Error bounds on the Be–Cl spin correlation in BeCl⁻

BeCl⁻ has a bond of 1.95 Å, with z pointing from Be to Cl. Ĥ is the Coulomb Hamiltonian of 10 electrons (12 more are frozen) in 8 orbitals: 5σ² 6σ² 2π⁴ 7σ² of Hartree–Fock (RHF) in aug-cc-pVDZ, and the 3 virtual combinations closest to the ANO-RCC-MB space. Its rounded integrals define a finite-basis problem, not the continuum one. Energies are in mEh, with totals counted from E(RHF) = −474.183 Eh. The Fock levels are 5σ −885 (87% on Cl), 6σ −346 (88% on Cl), 2π −281 (96% on Cl), 7σ −46 (97% on Be), 3π 319 (96% on Be) and 8σ 507 (78% on Be). Percentages are uncertified weights of orbitals on atoms and, below, of vectors in excitations i → a of the RHF determinant (only the largest are listed).

ψ is the lowest of 328 ¹A₁ states (in C₂v), and A is the Be–Cl spin correlation, the scalar product of the valence spins on the two atoms. Operators are projected on these states. Atomic orbitals are the valence ANO-RCC-MB functions, projected on the active orbitals and Löwdin-orthogonalized. Enclose ⟨A⟩ in ψ from the means E, a and standard deviations σ, Δ of Ĥ, A in trial states φ: configuration interaction truncated by excitation rank. A sharp floor under the second level may be used. Bounds are rounded outwards. Widths are taken from the printed bounds; other table entries, intermediate steps and diagnostics use unrounded values.

As an exception, ratios quoted in the text come from the printed numbers. Bounds on sin θ are rounded up, and the worst-case cos θ down.

On the ¹A₁ states, verified factorizations give A₋ = −3.75 ≤ A ≤ A₊ = 0. The determinant's Δ² = 0.512² is 30% 2π → 3π, 13% 5σ → 8σ and 11% 5σ 6σ → 8σ², and its σ² = 144² is 26% 7σ² → 3π², 15% 6σ 2π → 3π 8σ and 9.9% 6σ² → 8σ². The second ¹A₁ level (86% 7σ² → 3π²), rounded down, is β = 274. A verified Cholesky factorization of Ĥ − β plus a rank-one term proves that only ψ lies below it (this step needs the whole matrix, and is not timed below).

Write ψ = φ cos θ + χ sin θ, with χ ⊥ φ. Any admixture of levels above β adds to the spread of φ's energy, so (Temple, Eckart) tan θ ≤ σ/(β − E), which for CISD is 40.82/(274 + 28.0): at worst, sin θ = 0.1340 and cos θ = 0.9909. If B ⪰ 0 has mean b in φ, Cauchy–Schwarz gives ⟨B⟩ ≥ ⟨ψ|B|φ⟩²/b ≥ (b cos θ − Δ sin θ)²/b for a positive bracket (Weinhold). Here a = −0.429 and Δ = 0.5178. For B = A + 3.75 the bracket is 3.321×0.9909 − 0.5178×0.1340 = 3.221, so ⟨A⟩ ≥ −3.75 + 3.221²/3.321 ≈ −0.63. For B = 0 − A the bracket is 0.429×0.9909 − 0.5178×0.1340 = 0.356, so ⟨A⟩ ≤ 0 − 0.356²/0.429 ≈ −0.29.

The same steps for each trial state, with the milliseconds taken to find it, give:
φ | dimension | ms | E | σ | a | Δ | sin θ ≤ | lower | upper
RHF | 1 | <0.1 | 0.0 | 144 | −0.381 | 0.512 | 0.465 | −1.52 | −0.02
CISD | 44 | 0.2 | −28.0 | 40.8 | −0.429 | 0.518 | 0.134 | −0.63 | −0.29
CISDT | 127 | 0.5 | −28.5 | 26.7 | −0.429 | 0.511 | 0.0880 | −0.55 | −0.34
CISDTQ | 251 | 2 | −29.0 | 4.95 | −0.432 | 0.511 | 0.0164 | −0.450 | −0.415
CISDTQ5 | 309 | 3 | −29.0 | 0.649 | −0.4319 | 0.511 | 0.00215 | −0.4341 | −0.4296

The RHF value, −0.38148, is first excluded by CISDTQ, and CISDTQ5 proves that correlation in this space lowers ⟨A⟩ by 0.0481 to 0.0527. ⟨A⟩ is negative, as RHF is the first to prove. The width at CISDTQ5 is 8.9% of 0.0504, the distance from RHF's −0.3815 to the uncertified true −0.4319.

Diagonalization (uncertified) gives E₀ = −28.97 and ⟨A⟩ = −0.43187, and locates the slack. For some of the trial states, the table compares the bound on sin θ that an exact E₀ would allow with the true value, and then shows what the error χ is made of and how much it changes ⟨A⟩:
φ | E − E₀ | Eckart's √((E − E₀)/(β − E₀)) | true sin θ | χ | unsigned cosine of χ and (A − a)φ | linear term, sin 2θ ⟨χ, Aφ⟩ | ⟨A⟩ − a
CISD | 0.94 | 0.056 | 0.026 | 52% triples | 0.11 | −0.0031 | −0.0033
CISDT | 0.43 | 0.038 | 0.017 | 90% quadruples | 0.13 | −0.0024 | −0.0024
CISDTQ | 0.0091 | 0.0055 | 0.0020 | 93% 5-fold excitations | 0.00075 | 1.5×10⁻⁶ | 2.6×10⁻⁷
CISDTQ5 | 0.00011 | 0.00060 | 0.00017 | 96% 6-fold excitations | 0.012 | −2.2×10⁻⁶ | −2.2×10⁻⁶

At CISDT, the bound on sin θ is 5.2 times the truth: it allows for an error only 303 above E₀, while the root-mean-square excitation is 1560. For CISDT, (A − a)φ is 51% singles and χ mainly quadruples, and taking the two as parallel overstates the linear term 7.7-fold.

With CISDTQ5's sin θ ≤ 0.00215, other observables are bounded too:
observable | range | RHF | a | Δ | lower | upper
valence s population of Be, the number of electrons in that atomic orbital | [0, 2] | 1.7333 | 1.6844 | 0.560 | 1.6819 | 1.6868
dipole moment μ_z, Σqz over all charges q, about the centre of nuclear charge (in D) | [−8.6, 63] | 7.714 | 7.490 | 6.39 | 7.462 | 7.518

Varying Be–Cl, with new orbitals, CISDTQ5 gives:
Be–Cl | β − E | σ | sin θ ≤ | range | a | Δ | lower | upper
1.70 Å | 329 | 1.01 | 0.00309 | [−3.75, 0] | −0.5258 | 0.588 | −0.5295 | −0.5221
1.95 Å | 303 | 0.649 | 0.00215 | [−3.75, 0] | −0.4319 | 0.511 | −0.4341 | −0.4296
2.30 Å | 277 | 0.190 | 0.000687 | [−3.75, 0] | −0.3150 | 0.426 | −0.3156 | −0.3143
2.60 Å | 252 | 0.176 | 0.000698 | [−3.75, 0] | −0.2221 | 0.364 | −0.2226 | −0.2215
3.10 Å | 237 | 0.0799 | 0.000337 | [−3.75, 0] | −0.10300 | 0.262 | −0.10318 | −0.10282

So ⟨A⟩ rises at each step from 1.70 Å to 3.10 Å.